Proving Temple's hypothesis for ¹A₁, ³A₁ and ³B₂ in LiHe₂H⁶⁺ (triangle with a long tail, R = 1.25 bohr)

Two electrons move in the continuum around fixed nuclei: He(1), He(2) and H form an equilateral triangle of side R, and Li is a distance 2R beyond H, on the line from the triangle's centre, where R = 1.25. In atomic units Ĥ = h₁ + h₂ + 1/r₁₂, with h = −∇²/2 − 2/r_He(1) − 2/r_He(2) − 1/r_H − 3/r_Li. Energies omit the nuclear repulsion, 2·2/1.25 + 4/1.25 + 3/2.5 + 2·6/3.6366 ≈ 10.900. The point group is C2v, with He(1) at (0, 0.63, −1.48), He(2) at (0, −0.63, −1.48), H at (0, 0, −0.40) and Li at (0, 0, 2.10). In each of the sectors ¹A₁ (totally symmetric), ³A₁ and ³B₂ (transforming like y), the levels are E₀ ≤ E₁ ≤ …, with each multiplet counted once. How much repulsion must a bound on E₁ keep for Temple's inequality to bound E₀?

Bounds are rounded outwards (lower ones and ρ down, upper ones up). Gaps and widths come from the printed numbers, and the gaps are rounded up.

For a normalized ψ of K symmetrized correlated Gaussians, λ = ⟨Ĥ⟩ is an upper bound and r = (Ĥ − λ)ψ is the residual. If λ < ρ ≤ E₁, then (Ĥ − E₀)(Ĥ − ρ) ≥ 0, which gives Temple's E₀ ≥ λ − ‖r‖²/(ρ − λ). Even with half its kinetic energy, h is certified to stay above −13.9. So with T the electrons' kinetic energy and any s > 0, Ĥ + c ≥ (T + s)/2 for c = 27.8 + s/2. Dividing the product by Ĥ + c discounts the residual's short wavelengths, and gives the weighted bound E₀ ≥ λ − μ(ρ + c)/(ρ − λ) for a certified μ ≥ 2⟨r|(T + s)⁻¹|r⟩. Both norms are rounded up far enough to cover the rounding of λ.

The states of h below −1.97 are counted by the eigenvalues above 1 of its Birman–Schwinger kernel. Expanding that in 1540 Sturmians, with a bound on the rest, shows that eigenvalue number 17 is at most 0.957, so there are only 16: 8×a₁ + 4×b₂ + 3×b₁ + a₂. Gaussian orbitals |i⟩ approximate those, and 3×b₁ + 5×a₁ + a₂ + 2×b₂ more, marked °, allow for correlation. Bounds on their residuals prove h ≥ Σ eᵢ|i⟩⟨i| − 1.97(1 − P), where P projects on all 27. These are the main ones used below, with their radius about the centre of charge, their mean inverse distance from each kind of centre (which shows where they sit) and their e:

orbital | √⟨r²⟩ | ⟨1/r_He(1)⟩ | ⟨1/r_H⟩ | ⟨1/r_Li⟩ | e
1a₁ | 2.15 | 0.28 | 0.41 | 2.99 | −6.010
2a₁ | 1.57 | 1.47 | 1.00 | 0.29 | −5.735
1b₂ | 1.76 | 1.50 | 0.77 | 0.28 | −4.349
3a₁ | 1.35 | 0.78 | 1.32 | 0.44 | −3.835
4a₁ | 2.0 | 0.55 | 0.72 | 0.61 | −2.855
2b₂ | 2.1 | 0.42 | 0.54 | 0.60 | −2.732
5a₁ | 2.3 | 0.58 | 0.54 | 0.42 | −2.499
6a₁ | 3.0 | 0.40 | 0.42 | 0.60 | −2.324
7a₁ | 2.7 | 0.52 | 0.49 | 0.46 | −2.280
8a₁ | 2.8 | 0.47 | 0.57 | 0.37 | −2.099
9a₁° | 2.2 | 0.80 | 0.70 | 0.79 | −1.556
12a₁° | 2.4 | 0.67 | 0.62 | 0.72 | −1.132
13a₁° | 3.0 | 0.28 | 0.37 | 1.88 | −0.841

Without repulsion a configuration has its bare energy, the sum of its e. A state with an electron outside P is only known to lie above −6.010 − 1.97 = −7.980, a ceiling on every bound from these orbitals. Bazley's projection restores part of the repulsion: by Cauchy–Schwarz, 1/r₁₂ is at least the operator that is (Q r₁₂ Q)⁻¹ on a set Q of configurations and 0 elsewhere, so that replacement lowers every level. A bound is set either by an eigenvalue of the matrix inside Q or by something left outside. Q starts from the lowest two configurations. Each later step adds the lowest one outside if that holds the bound down, and otherwise the one that gains most at that step. The first few give a certificate: with their bare energies D on a diagonal and a rounded matrix M ≥ Q r₁₂ Q, completing squares in D + M⁻¹ − x leaves as many negative ones as there are eigenvalues below x. That is done with the exact M⁻¹ and shown rounded, without terms under 0.0005, and rounding M and x can leave it a little below the table's row for the same configurations. The conclusions use each table's last row, and not these short certificates. Each table also shows how far below λ the two bounds on E₀ fall with that ρ, rounded up.

¹A₁ has 13·14/2 (a₁⊗a₁) + 6·7/2 (b₂⊗b₂) + 6·7/2 (b₁⊗b₁) + 2·3/2 (a₂⊗a₂) = 136 configurations. With K = 256 (60 s), λ = −11.4452693, ‖r‖² = 0.275, s = 5, c = 30.3 and μ = 2.31×10⁻⁶.

added to Q | its bare energy | ρ set by | ρ | ρ − λ | Temple gap | weighted gap
nothing |  | 1a₁ 2a₁ | −11.745 | −0.2997307 | no bound | no bound
(1a₁)² | −6.010 − 6.010 = −12.020 | (2a₁)² | −11.470 | −0.0247307 | no bound | no bound
1a₁ 2a₁ | −6.010 − 5.735 = −11.745 | Q's matrix | −11.460 | −0.0147307 | no bound | no bound
(2a₁)² | −5.735 − 5.735 = −11.470 | Q's matrix | −10.655 | 0.7902693 | 0.348 | 0.0000575
1a₁ 13a₁° | −6.010 − 0.841 = −6.851 | Q's matrix | −10.634 | 0.8112693 | 0.339 | 0.0000560
1a₁ 6a₁ | −6.010 − 2.324 = −8.334 | Q's matrix | −10.611 | 0.8342693 | 0.330 | 0.0000546
1a₁ 7a₁ | −6.010 − 2.280 = −8.290 | Q's matrix | −10.595 | 0.8502693 | 0.324 | 0.0000536
all 136 |  | Q's matrix | −10.485 | 0.9602693 | 0.287 | 0.0000477

In this order it takes three configurations to lift ρ above λ. For the first three, with x = −10.658:

rows of M | rows of M⁻¹, to four decimals | diagonal of D + M⁻¹ − x
0.737  −0.096  0.003 | 1.3617  0.0374  −0.0007 | −0.0003
−0.096  3.498  −0.089 | 0.0374  0.2875  0.0229 | −0.7995
0.003  −0.089  1.114 | −0.0007  0.0229  0.8995 | 0.0875

The quadratic form is about −0.800(v₂ − 0.047v₁ − 0.029v₃)² + 0.0881(v₃ + 0.004v₁)² + 0.0015v₁². Outside Q nothing is below 1a₁ 3a₁ at −9.845, so E₁ ≥ −10.658, against the table's −10.655.

³A₁ has 13·12/2 (a₁⊗a₁) + 6·5/2 (b₂⊗b₂) + 6·5/2 (b₁⊗b₁) + 2·1/2 (a₂⊗a₂) = 109 configurations. With K = 256 (58 s), λ = −11.4450656, ‖r‖² = 0.240, s = 10, c = 32.8 and μ = 1.72×10⁻⁶.

added to Q | its bare energy | ρ set by | ρ | ρ − λ | Temple gap | weighted gap
nothing |  | 1a₁ 3a₁ | −9.845 | 1.6000656 | 0.150 | 0.0000247
1a₁ 2a₁ | −6.010 − 5.735 = −11.745 | 1a₁ 3a₁ | −9.845 | 1.6000656 | 0.150 | 0.0000247
1a₁ 3a₁ | −6.010 − 3.835 = −9.845 | 2a₁ 3a₁ | −9.570 | 1.8750656 | 0.128 | 0.0000214
2a₁ 3a₁ | −5.735 − 3.835 = −9.570 | Q's matrix | −9.471 | 1.9740656 | 0.122 | 0.0000204
1a₁ 4a₁ | −6.010 − 2.855 = −8.865 | Q's matrix | −9.460 | 1.9850656 | 0.121 | 0.0000203
1a₁ 5a₁ | −6.010 − 2.499 = −8.509 | Q's matrix | −9.456 | 1.9890656 | 0.121 | 0.0000202
1a₁ 8a₁ | −6.010 − 2.099 = −8.109 | Q's matrix | −9.455 | 1.9900656 | 0.121 | 0.0000202
all 109 |  | Q's matrix | −9.445 | 2.0000656 | 0.120 | 0.0000201

Dropping the repulsion already gives ρ > λ. For the first three, with x = −9.472:

rows of M | rows of M⁻¹, to four decimals | diagonal of D + M⁻¹ − x
3.505  −0.406  −0.101 | 0.2908  0.0431  0.0158 | −1.9822
−0.406  2.728  0.035 | 0.0431  0.3730  −0.0049 | 0.0000
−0.101  0.035  1.759 | 0.0158  −0.0049  0.5695 | 0.4715

The quadratic form is about −1.982(v₁ − 0.022v₂ − 0.008v₃)² + 0.472(v₃ − 0.010v₂)² + 0.0009v₂². Outside Q nothing is below 1a₁ 4a₁ at −8.865, so E₁ ≥ −9.472, against the table's −9.471.

³B₂ has 13·6 (a₁⊗b₂) + 6·2 (b₁⊗a₂) = 90 configurations. With K = 256 (52 s), λ = −10.069858, ‖r‖² = 0.256, s = 10, c = 32.8 and μ = 3.12×10⁻⁶.

added to Q | its bare energy | ρ set by | ρ | ρ − λ | Temple gap | weighted gap
nothing |  | 2a₁ 1b₂ | −10.084 | −0.014142 | no bound | no bound
1a₁ 1b₂ | −6.010 − 4.349 = −10.359 | Q's matrix | −10.084 | −0.014142 | no bound | no bound
2a₁ 1b₂ | −5.735 − 4.349 = −10.084 | Q's matrix | −9.427 | 0.642858 | 0.399 | 0.000114
1b₂ 5a₁ | −4.349 − 2.499 = −6.848 | Q's matrix | −9.418 | 0.651858 | 0.393 | 0.000112
1b₂ 9a₁° | −4.349 − 1.556 = −5.905 | Q's matrix | −9.412 | 0.657858 | 0.390 | 0.000111
1b₂ 4a₁ | −4.349 − 2.855 = −7.204 | Q's matrix | −9.407 | 0.662858 | 0.387 | 0.000111
1b₂ 12a₁° | −4.349 − 1.132 = −5.481 | Q's matrix | −9.403 | 0.666858 | 0.384 | 0.000110
all 90 |  | Q's matrix | −9.380 | 0.689858 | 0.372 | 0.000106

In this order it takes two configurations to lift ρ above λ. For the first three, with x = −9.419:

rows of M | rows of M⁻¹, to four decimals | diagonal of D + M⁻¹ − x
3.632  −0.056  −0.123 | 0.2760  0.0125  0.0151 | −0.6640
−0.056  1.524  −0.242 | 0.0125  0.6672  0.0664 | 0.0022
−0.123  −0.242  2.455 | 0.0151  0.0664  0.4146 | 2.9856

The quadratic form is about 2.986(v₃ + 0.005v₁ + 0.022v₂)² − 0.664(v₁ − 0.018v₂)² + 0.0009v₂². Outside Q nothing is below 1a₁ 2b₂ at −8.742, so E₁ ≥ −9.419, against the table's −9.418.

Below, E₀ is enclosed by λ and the smallest gap. Separate Ritz calculations bound E₁ from above. The width of E₀'s enclosure is given relative to the ionization energy (the ion's ground energy, from a separate trial function, less this level's upper bound: −6.007 + 11.445 = 5.438 for ¹A₁, −6.007 + 11.445 = 5.438 for ³A₁, −6.007 + 10.069 = 4.062 for ³B₂).

sector | leading configurations of E₀ → E₁ (uncertified) | E₀ | width | E₁ | E₁ − E₀
¹A₁ | 1a₁ 2a₁ (over 99%) → (2a₁)² (97%) | [−11.4453170, −11.4452693] | 0.00088% | [−10.485, −10.382] | [0.960, 1.064]
³A₁ | 1a₁ 2a₁ (over 99%) → 1a₁ 3a₁ (98%) | [−11.4450857, −11.4450656] | 0.00037% | [−9.445, −9.436] | [2.000, 2.010]
³B₂ | 1a₁ 1b₂ (over 99%) → 2a₁ 1b₂ (99%) | [−10.069964, −10.069858] | 0.0026% | [−9.38, −9.346] | [0.689, 0.724]

The second Ritz value of ψ's Gaussians, −10.374 in ¹A₁, −9.434 in ³A₁ and −9.343 in ³B₂, is above E₁ and would be a false ρ. The lowest triplet is ³A₁, as the same methods give ³B₂ ≥ −10.069964, ³B₁ ≥ −8.861 and at least −7.980 in every other sector.